Weighted clusters for the spin-1/2 Heisenberg model in a field on the pendant-spin simple cubic lattice, J = (1, 1), h = 2

Spins 1/2 sit on the infinite simple cubic lattice with one extra site hanging from every site. Its 3D cell has two sites (A, B), and A(1,0,0) is A shifted by (1,0,0) cells. Each cell's four bonds form two symmetry classes:
class 1, J₁ = 1: A–A(1,0,0), A–A(0,1,0), A–A(0,0,1) (making a connected net)
class 2, J₂ = 1: A–B (to the pendant sites, making dimers)
H = Σ J Sᵢ·Sⱼ − h Σ Sᶻᵢ counts each bond once, with h = 2 and ħ = 1. Bound the ground-state energy per site, e.

Bounds are rounded outwards (lower ones down, upper ones up), and the levels in the term-by-term sum down. Gaps and percentages come from the printed numbers.

Let c₁, c₂ be the means of ⟨S·S⟩ over each class and m(A), m(B) those of ⟨Sᶻ⟩ over each letter's sites. Then e = 1.5 c₁ + 0.5 c₂ − m(A) − m(B). Let each bond take the field (2/7)|J| from an A site and 2|J| from a B site. One bond splits by its total Sᶻ, with levels −0.75, 0.25, −1/28, 15/28 in class 1; −0.25 ± √(0.5² + (6/7)²), −25/28, 39/28 in class 2. Term by term, e ≥ −(3/2) × 0.75 − (1/2) × 1.2424 = −1.7462.

Any state bounds e from above. These repeat a unit along the given cell vectors, perhaps with commuting or disjoint gates on top, so that interval arithmetic can evaluate them on the infinite lattice.
optimized unit | repeated by | e ≤
four unentangled spins | (1,1,0) (1,0,1) (0,1,1) | −0.9372
four spins with 8 commuting gates exp(−iθSᶻSᶻ), one a bond, in local axes | (1,1,0) (1,0,1) (0,1,1) | −1.0000
one 16-site cluster | (2,0,0) (0,2,0) (0,0,2) | −0.9756
one 16-site cluster joined by two 4-site gates | (2,0,0) (0,2,0) (0,0,2) | −0.9963

For Anderson's cluster bound, spread one cell's total couplings, 3 for c₁, 1 for c₂, −2 for m(A) and −2 for m(B), over the matching terms in a cluster, to make an operator W. Averaged over its symmetry copies, ⟨W⟩ = 2e in the ground state, so e ≥ λ/2 for its lowest eigenvalue λ. The weights can be tuned, and other terms added with weights that cancel over equivalent places, since neither changes that average. These are six of 40 clusters tried with tuned weights, each the best trade-off of bound and simplicity in its size range, except V, picked as a weaker contrast:
I, a class-1 square with one of its 20 neighbours: A, A(1,0,0), A(1,1,0), A(0,1,0), B(0,1,0)
II, A with six of its seven neighbours: A, A(−1,0,0), B, A(0,1,0), A(0,−1,0), A(0,0,1), A(0,0,−1)
III, A with its seven neighbours: A, B, A(1,0,0), A(−1,0,0), A(0,1,0), A(0,−1,0), A(0,0,1), A(0,0,−1)
IV, A with its seven neighbours and four further sites: A, A(−1,0,0), A(1,0,0), B, A(0,1,0), A(0,−1,0), A(0,0,1), A(0,0,−1), A(0,1,1), A(0,1,−1), A(0,−1,1), A(0,−1,−1)
V, a class-1 bond with four of its twelve neighbours and six further sites: A, A(1,0,0), B, B(1,0,0), A(−1,0,0), A(2,0,0), B(−1,0,0), B(2,0,0), A(−2,0,0), A(3,0,0), B(−2,0,0), B(3,0,0)
VI, a class-1 bond with its twelve neighbours: A, A(1,0,0), B, B(1,0,0), A(−1,0,0), A(2,0,0), A(0,1,0), A(0,−1,0), A(0,0,1), A(0,0,−1), A(1,1,0), A(1,−1,0), A(1,0,1), A(1,0,−1)

The table has certified lower bounds on e, with the number of free weights in brackets. The gap is from a row's best bound to the best trial state's energy, relative to that energy's magnitude, 1.0000.
cluster | sites | bonds by class | equal weights | tuned weights | added pair terms | added three-site terms | gap | seconds
I | 5 | 4+1 | −1.3223 | −1.2736 (3) | −1.2712 (7) | −1.2712 (14) | 27% | 0.1
II | 7 | 5+1 | −1.4821 | −1.0854 (3) | −1.0854 (9) | −1.0854 (25) | 8.5% | 0.8
III | 8 | 6+1 | −1.4865 | −1.0625 (1) | none free | none free | 6.3% | 2
IV | 12 | 14+1 | −1.2837 | −1.0594 (5) | −1.0504 (19) | −1.0453 (72) | 4.5% | 20
V | 12 | 5+6 | −1.2676 | −1.2290 (8) | −1.2264 (48) | not run | 23% | 4
VI | 14 | 15+2 | −1.2249 | −1.0545 (5) | −1.0438 (23) | not run | 4.4% | 15
On VI, tuned weights close 76% of the gap from −1.2249 and added pair terms 4.8%. The 8 sites of III beat the 12 of V by 0.1639.

Number the sites of III from 1 to 8. Each row's terms share its weight evenly.
for | terms | equal weight | mean in a ground state of that W | tuned weight
c₁ | 1–3, 1–4, 1–5, 1–6, 1–7, 1–8 | 3 | −0.318 | 3
c₂ | 1–2 | 1 | −0.338 | 1
m(A) | 1 | −2/7 | −0.398 | −1.38
m(A) | 3, 4, 5, 6, 7, 8 | −12/7 | 0.486 | −0.62
m(B) | 2 | −2 | 0.481 | −2
Equal weights let m(A) be −0.398 on site 1 but 0.486 on the equivalent site 3. Tuning gives these two terms the weights −1.4 and −0.10, and both means become 0.099 in a mixture of the tuned W's lowest states. For total Sᶻ = −1, 0, 1, 2, 3, W's lowest levels are −2.0911, −2.1127, −2.1249, −2.1247, −2.1066, and no other sector goes below the least of them. With these rounded weights, interval Cholesky factorization proves W ≥ −2.1250, so e ≥ −1.0625.

The best lower bound is the table's entry for VI with added pair terms, whose certificate isn't printed. So −1.0438 ≤ e ≤ −1.0000, which is 0.0628 to 0.1066 below the unentangled state's −0.9372. Diagonalizing 16 sites with periods (1,2,0) (1,0,2) (1,−1,−1) gives an uncertified −0.8017, which the upper bound rules out for the infinite lattice.
uncertified mean | optimum of cluster VI | best trial state | difference × coefficient in e
c₁ | −0.3057 | −0.2681 | 0.0564
c₂ | −0.0534 | −0.0340 | 0.0097
m(A) | 0.0774 | 0.0998 | −0.0224
m(B) | 0.4811 | 0.4810 | 0.0001
The last column adds up to 0.0438, which is cluster VI's gap.

Retuning cluster IV, without added terms, at other values of h gives these bounds, beside its uncertified means:
h | e ≥ | c₁ | c₂ | m(A) | m(B)
0.5 | −0.7006 | −0.31 | −0.33 | 0.01 | 0.30
1 | −0.7987 | −0.32 | −0.19 | 0.03 | 0.42
1.5 | −0.9220 | −0.32 | −0.11 | 0.06 | 0.46
2.5 | −1.2087 | −0.29 | −0.01 | 0.13 | 0.49
3 | −1.3672 | −0.27 | 0.02 | 0.16 | 0.49
4 | −1.7150 | −0.20 | 0.08 | 0.23 | 0.50
Used as a trial state at another h, the original ground state has energy e + (−0.5 m(A) − 0.5 m(B))(h − 2), which can't be below that row's bound. Since e ≤ −1.0000, h = 4 gives 0.5 m(A) + 0.5 m(B) ≤ (−1.7150 + 1.0000)/(−2) ≤ 0.358 and h = 1 gives 0.5 m(A) + 0.5 m(B) ≥ (−0.7987 + 1.0000)/1 ≥ 0.201.